The first electron miniband of an InGaAs-based superlattice with eight layers in 29.5 nm

At zero in-plane momentum, an electron's envelope u(z) has H = −(d/dz) p (d/dz) + V, with p = (38.1/m) meV nm² for a relative mass m. These model layers repeat without end:

layer | material | d (nm) | V (meV) | m
1 | In0.52Al0.48As | 1.5 | 520 | 0.075
2 | In0.53Ga0.47As | 7 | 0 | 0.043
3 | In0.52Al0.48As | 0.8 | 520 | 0.075
4 | In0.53Ga0.47As | 5 | 0 | 0.043
5 | In0.52Al0.48As | 2 | 520 | 0.075
6 | In0.53Ga0.47As | 6 | 0 | 0.043
7 | In0.52Al0.48As | 1.2 | 520 | 0.075
8 | In0.53Ga0.47As | 6 | 0 | 0.043

Enclose miniband 1 for all Bloch vectors, in meV.

All bounds are rounded outwards (lower ones down, upper ones up). Widths, gaps and percentages come from the printed bounds.

A free (Neumann) cut lets u jump, so it can only lower the levels. A hard (Dirichlet) one forces u = 0, and can only raise them. Neither leaves any dependence on the Bloch vector. Cutting all eight interfaces leaves boxes with levels V + p(jπ/d)², from j = 0 if free and j = 1 if hard. Here p ≈ 508.0, 886.0, 508.0, 886.0, 508.0, 886.0, 508.0, 886.0 and pπ²/d² ≈ 2228, 178.5, 7834, 349.8, 1253, 242.9, 3482, 242.9. Rounded outwards, the free levels start 0, 0 and the hard ones 179, 243.

Cutting through the middles of layers 1, 3, 5 and 7 leaves four wells.

between layers | lowest free levels ≥ | lowest hard levels ≤
1 and 3 | 50.1, 251.5 | 114.5, 464.7
3 and 5 | 78.5 | 182.2
5 and 7 | 72.1 | 129.9
7 and 1 | 67.7 | 136.7

Sorted, these put miniband 1 in [50.1, 114.5] and miniband 2 above 67.7, which doesn't separate them.

Each level is certified by a count. A layer's solution with end values u and w gives ⟨H − E⟩ = a(u² + w²) − 2buw, where q = √(|E − V|/p), a = pq cot qd and b = pq/sin qd (hyperbolic if E < V). Adding these forms gives an exact Schur complement, a cyclic matrix in which neighbouring interfaces couple by −b (the last by +b if u is antiperiodic). So the levels below E number Σ ⌊qd/π⌋, over layers with E > V, plus that matrix's negative pivots (Wittrick–Williams).

By Floquet theory the bottom of miniband 1 is the first periodic level. At E = 61.9, with p and q unrounded in the later columns:

layer | E − V | q | qd | a | b
1 | −458.1 | 0.9496 | 1.424 | 541.71 | 246.45
2 | 61.9 | 0.2643 | 1.850 | −67.19 | 243.64
3 | −458.1 | 0.9496 | 0.760 | 752.70 | 577.80
4 | 61.9 | 0.2643 | 1.322 | 59.61 | 241.66
5 | −458.1 | 0.9496 | 1.899 | 504.52 | 147.73
6 | 61.9 | 0.2643 | 1.586 | −3.53 | 234.22
7 | −458.1 | 0.9496 | 1.140 | 592.45 | 343.92
8 | 61.9 | 0.2643 | 1.586 | −3.53 | 234.22

From the interface before layer 1, the diagonal is 538.18, 474.52, 685.51, 812.31, 564.13, 500.99, 588.92, 588.92 and the corner entry −234.22. These rounded entries have pivots 538, 362, 521, 172, 225, 404, 453, 7.6, of the same signs as the exact ones, so the count is 0 + 0 = 0 and the bottom is above 61.9.

The top of miniband 1 is the first antiperiodic level. At E = 63.7:

layer | E − V | q | qd | a | b
1 | −456.3 | 0.9477 | 1.422 | 541.00 | 246.74
2 | 63.7 | 0.2681 | 1.877 | −75.08 | 249.15
3 | −456.3 | 0.9477 | 0.758 | 752.26 | 578.01
4 | 63.7 | 0.2681 | 1.341 | 55.67 | 244.01
5 | −456.3 | 0.9477 | 1.895 | 503.69 | 148.01
6 | 63.7 | 0.2681 | 1.609 | −9.02 | 237.74
7 | −456.3 | 0.9477 | 1.137 | 591.83 | 344.19
8 | 63.7 | 0.2681 | 1.609 | −9.02 | 237.74

From the interface before layer 1, the diagonal is 531.98, 465.92, 677.18, 807.93, 559.36, 494.67, 582.81, 582.81 and the corner entry 237.74. These rounded entries have pivots 532, 351, 501, 140, 136, 333, 413, −16.7, of the same signs as the exact ones, so the count is 0 + 1 = 1 and the top is below 63.7.

Bisecting on the same count gives the levels for each choice of cut:

cut at | bottom ≥ | top ≤ | excess over the last row's width | time
every interface | 0 | 179 | 1.1×10⁴% | –
every barrier | 50.1 | 114.5 | 3827% | 0.2 s
middle of layer 1 only | 58.9 | 72.0 | 699% | 0.1 s on average
middle of layer 2 only | 58.2 | 77.6 | 1083% | –
middle of layer 3 only | 55.1 | 75.0 | 1113% | –
middle of layer 4 only | 56.4 | 69.8 | 717% | –
middle of layer 5 only | 61.69 | 64.17 | 51% | –
middle of layer 6 only | 61.70 | 63.68 | 21% | –
middle of layer 7 only | 61.53 | 64.27 | 67% | –
middle of layer 8 only | 61.27 | 65.84 | 179% | –
no cut | 61.98 | 63.62 | – | 0.1 s

The free cut in layer 3 loses about 6.9 at the bottom. Adding γu² just after it and subtracting γu² just before it changes nothing in the uncut crystal, but makes the bound 59.26 at γ = −56, 61.95 at γ = −110 and 30.65 at γ = −230 meV nm. These γ are chosen from the uncut crystal's edge state, as about half, once and twice its p(du/dz)/u ≈ −113 there.

With no cut, the bottom is also at most 61.99 and the top at least 63.61, so the width lies in [1.62, 1.64]. Miniband 2 starts in [78.10, 78.11], so the gap above lies in [14.48, 14.50].